Lower bounds from smaller clusters, for charges (+3, −1, −1, −1) of masses (5, 2, 2, 1) in a plane

Four point charges move in a continuous plane, with H = Σ pᵢ²/2mᵢ + Σᵢ<ⱼ qᵢqⱼ/rᵢⱼ and ħ = 1. Particles 1 to 4 have charges +3, −1, −1, −1 and masses 5, 2, 2, 1. E is the bottom of the spectrum, at zero total momentum, with identical particles symmetric in space. Labels such as 12 name groups of particles. Bound E by splitting H.

Bounds are rounded outwards (lower ones down, upper ones up). Gaps, and percentages of them, come from the printed numbers.

If H is split into pieces, E is at least the sum of their ground energies. An attraction −g/r with kinetic energy νk²/2, where the momentum k is conjugate to the separation, has the ground energy −2g²/ν. An isolated pair has ν = 1/mᵢ + 1/mⱼ:
attracting pairs | g | ν | energy alone
12, 13 | 3 | 0.7 | −180/7
14 | 3 | 1.2 | −15

Drop the repulsions (23, 24, 34) and divide each particle's kinetic energy equally among its attractions. Rounded down, the pairs get ν₁₂ = ν₁₃ = 17/30; ν₁₄ = 16/15, so E ≥ −2[2 × 9/(17/30) + 9/(16/15)] ≥ −80.41. Better, particle 1 gives 0.5 to 12 and 0.5 to 13. Then ν₁₂ = ν₁₃ = 0.6; ν₁₄ = 1, and E ≥ −2[2 × 9/0.6 + 9/1] = −78.00.

At zero total momentum p₁ can be eliminated, and any combination Σcₙpₙ with cⱼ − cᵢ = 1 (and c₁ = 0) is conjugate to the separation of i and j. A semidefinite program picks
k₁₂ = p₂ + 0.144p₃ + 0.169p₄, ν₁₂ = 0.68
k₁₃ = 0.144p₂ + p₃ + 0.169p₄, ν₁₃ = 0.68
k₁₄ = 0.058p₂ + 0.058p₃ + p₄, ν₁₄ = 1.159
To three decimals, Σνk² is 0.698p₂² + 0.698p₃² + 1.198p₄² + 0.399p₂·p₃ + 0.397p₂·p₄ + 0.397p₃·p₄, and twice the kinetic energy is 0.7p₂² + 0.7p₃² + 1.2p₄² + 0.4p₂·p₃ + 0.4p₂·p₄ + 0.4p₃·p₄. Unrounded, the latter minus the former is positive semidefinite. So E ≥ −2[2 × 9/0.68 + 9/1.159] ≥ −68.48.

A triple can also keep part of a repulsion. Each takes a positive part of the kinetic form, which fixes its three ν (rounded here, with their shares of the isolated values; the rest of each is spent in triples that lack that pair). Its energy is at least inf (hφ)/φ for its Hamiltonian h and any φ > 0 (Barta). Here log φ is a polynomial of 255 terms in compactified distances, and Bernstein expansions verify the infimum. With optimized shares:
123: potential −1.89/r₁₂ − 1.89/r₁₃ + 1/r₂₃, with ν₁₂ = 0.4300 (61%), ν₁₃ = 0.4300 (61%), ν₂₃ = 0.5317 (53%). Its pair 12 alone would have −16.61, and the triple is above −24.449.
124 (and likewise 134): potential −1.11/r₁₂ − 1.5/r₁₄ + 1/r₂₄, with ν₁₂ = 0.2687 (38%), ν₁₄ = 0.5965 (50%), ν₂₄ = 0.5898 (39%). Its pair 12 alone would have −9.171, and the triple is above −10.938.
So E ≥ −24.449 − 2 × 10.938 ≥ −46.33.

From above, 200 correlated Gaussians give E ≤ −45.54, in ball arithmetic. Relative to that energy:
pieces | E ≥ | gap | seconds
pairs, equal shares | −80.41 | 77% | –
pairs, tuned shares | −78.00 | 71% | –
pairs, mixed momenta | −68.48 | 50% | 0.02
triples | −46.33 | 1.7% | 60
Thus −46.33 ≤ E ≤ −45.54, from the row for triples. Triples close 97% of the gap that pairs leave.

The rest is uncertified. The triples' own trial energies add up to −46.03, so up to about 38% of their gap comes from bounding them, and the rest from the splitting. With the repulsions dropped, the best triples would give about −68.0. In the Gaussian state the repulsion is 8.40 (23) and 9.16 (24, 34), or 77% of the pairs' gap of 22.94. Each triple's mean in that state exceeds its bound. The last column is the loss, relative to |E|, of the best splitting without that triple and its copies.
triple | mean | excess, over all copies | loss without it
123 | −24.186 | 0.263 | 21%
124 (×2) | −10.682 | 0.512 | 26%

The relaxations' optimal ⟨1/r⟩, beside the Gaussian state's:
pairs | coupling | pairs' optimum | triples' optimum | Gaussians
12, 13 | −3 | 17.6 | 15 | 15.1
14 | −3 | 10.4 | 6.3 | 6.08
23 | +1 | dropped | 8.1 | 8.40
24, 34 | +1 | dropped | 4.4 | 4.58